The transverse-field Ising model on a square cupola, at Γ = 3

With Pauli matrices on 12 sites, H = C − Γ Σ Xᵢ and C = Σ J ZᵢZⱼ over 20 bonds:
J = 1 on the path 1–2–…–8, 1–8, 1–9, 2–9, 3–10, 4–10, 5–11, 6–11, 7–12, 8–12, 9–10, 9–12, 10–11, 11–12
Bound the lowest energy E₀.

Bounds are rounded outwards (lower ones down, upper ones up), and the values g(b) are rounded down before they are summed. Errors come from the printed bounds.

C is least, −12, in 14 configurations, such as {3,4,7,8,9,11} down, which frustrates 1–2, 3–4, 5–6, 7–8. So −12 − 12×3 = −48 ≤ E₀ ≤ −36, the energy with every X = 1. Give each site half of its bonds' energy, of size at most ½Σ|J|. Xᵢ anticommutes with that, so E₀ ≥ −8×√(3² + 1.5²) − 4×√(3² + 2²) ≥ −41.256.

No off-diagonal element is positive, so E₀ ≥ min Hψ/ψ over configurations, for any ψ > 0 (Barta). Take ψ = r^(C/2) with r = 0.862. If flipping site i raises C by 2bᵢ, then Hψ/ψ = Σ g(bᵢ) with g(b) = −b/2 − 3×0.862ᵇ, which is at least −3.657 at b = 4, −3.422 at 3, −3.23 at 2, −3.086 at 1, −3 at 0, −2.981 at −1, −3.038 at −2, −3.184 at −3, −3.434 at −4. The worst configuration at each value of C:
C | configurations | down spins of the worst | Hψ/ψ
−12 | 14 | {3,4,7,8,9,11} | 4g(4) + 8g(1) ≥ −39.316
−10 | 48 | {3,4,7,9,11} | 3g(4) + g(3) + g(2) + 5g(1) + 2g(−1) ≥ −39.015
−8 | 136 | {3,7,9,11} | 2g(4) + 2g(3) + 2g(2) + 2g(1) + 4g(−1) ≥ −38.714
−6 | 320 | {1,3,4,9,11} | 2g(4) + g(3) + g(2) + 4g(1) + g(0) + 2g(−1) + g(−3) ≥ −38.456
−4 | 524 | {3,4,9,11} | 3g(4) + 4g(1) + g(0) + 2g(−1) + 2g(−3) ≥ −38.645
−2 | 688 | {3,9,11} | 2g(4) + g(3) + g(2) + g(1) + g(0) + 4g(−1) + 2g(−3) ≥ −38.344
0 | 752 | {3,8,9} | g(4) + 2g(3) + 2g(1) + 2g(0) + 2g(−1) + 2g(−3) + g(−4) ≥ −38.437
2 | 640 | {1,3,5} | 3g(3) + 2g(1) + 2g(−1) + 3g(−2) + g(−3) + g(−4) ≥ −38.132
4 | 448 | {1,3,9} | 2g(3) + g(2) + g(1) + g(0) + 2g(−1) + g(−2) + 3g(−3) + g(−4) ≥ −38.146
6 | 272 | {3,9} | g(4) + g(3) + g(1) + g(0) + 2g(−1) + g(−2) + 4g(−3) + g(−4) ≥ −38.335
8 | 136 | {1,3} | 2g(3) + g(1) + 2g(−1) + 2g(−2) + 3g(−3) + 2g(−4) ≥ −38.388
10 | 64 | {1,9} | g(2) + 2g(1) + g(−1) + 2g(−2) + 5g(−3) + g(−4) ≥ −37.813
12 | 36 | {9} | g(4) + 2g(−1) + 2g(−2) + 6g(−3) + g(−4) ≥ −38.233
14 | 16 | {1} | g(3) + 2g(−1) + g(−2) + 5g(−3) + 3g(−4) ≥ −38.644
20 | 2 | {} | 8g(−3) + 4g(−4) ≥ −39.208
So Barta's bound is E₀ ≥ −39.316.

The eigenvector certifies −37.57854 ≤ E₀ ≤ −37.57853. It has mean X ≈ 0.96, and weight ≈ 0.023 on the 14 minima of C. Optimized Barta and Rayleigh bounds, with sizes counted after symmetry, and errors from that upper end relative to the 1.57853 that it gains below −36:
  log ψ ∝ C (1 parameter): −39.293 (109%) and −37.550 (1.8%)
  a weight per bond (4 parameters): −38.726 (73%) and −37.556 (1.4%)
  + ZᵢZⱼ at distance 2 (8 parameters): −37.820 (15%) and −37.57756 (0.061%)
  + all ZᵢZⱼ (12 parameters): −37.692 (7.2%) and −37.57835 (0.011%)
  + any function of each bᵢ (15 parameters, 0.1 s): −37.624 (2.9%) and −37.57848 (<0.01%)
Minimizing ⟨H⟩ subject only to ⟨O†O⟩ ≥ 0 needs no enumeration. It gives −37.634 (3.5%; 38 moments) with O spanned by 1 and single Paulis, −37.634 (3.5%; 87 moments) with bond ZZ too and −37.5800 (0.093%; 590 moments, 1 s) with all bond strings.

The two simple lower bounds at other fields, each retuned, with wC shared out among the sites and the rest bounded by C's minimum:
Γ | w | anticommutation ≥ | r | Barta ≥ | E₀ ≤
0.25 | 0.1 | −14.42 | 0.496 | −13.06 | −12.39
1 | 0.45 | −21.64 | 0.707 | −18.66 | −16.71
10 | 1 | −121.69 | 0.9526 | −121.15 | −120.48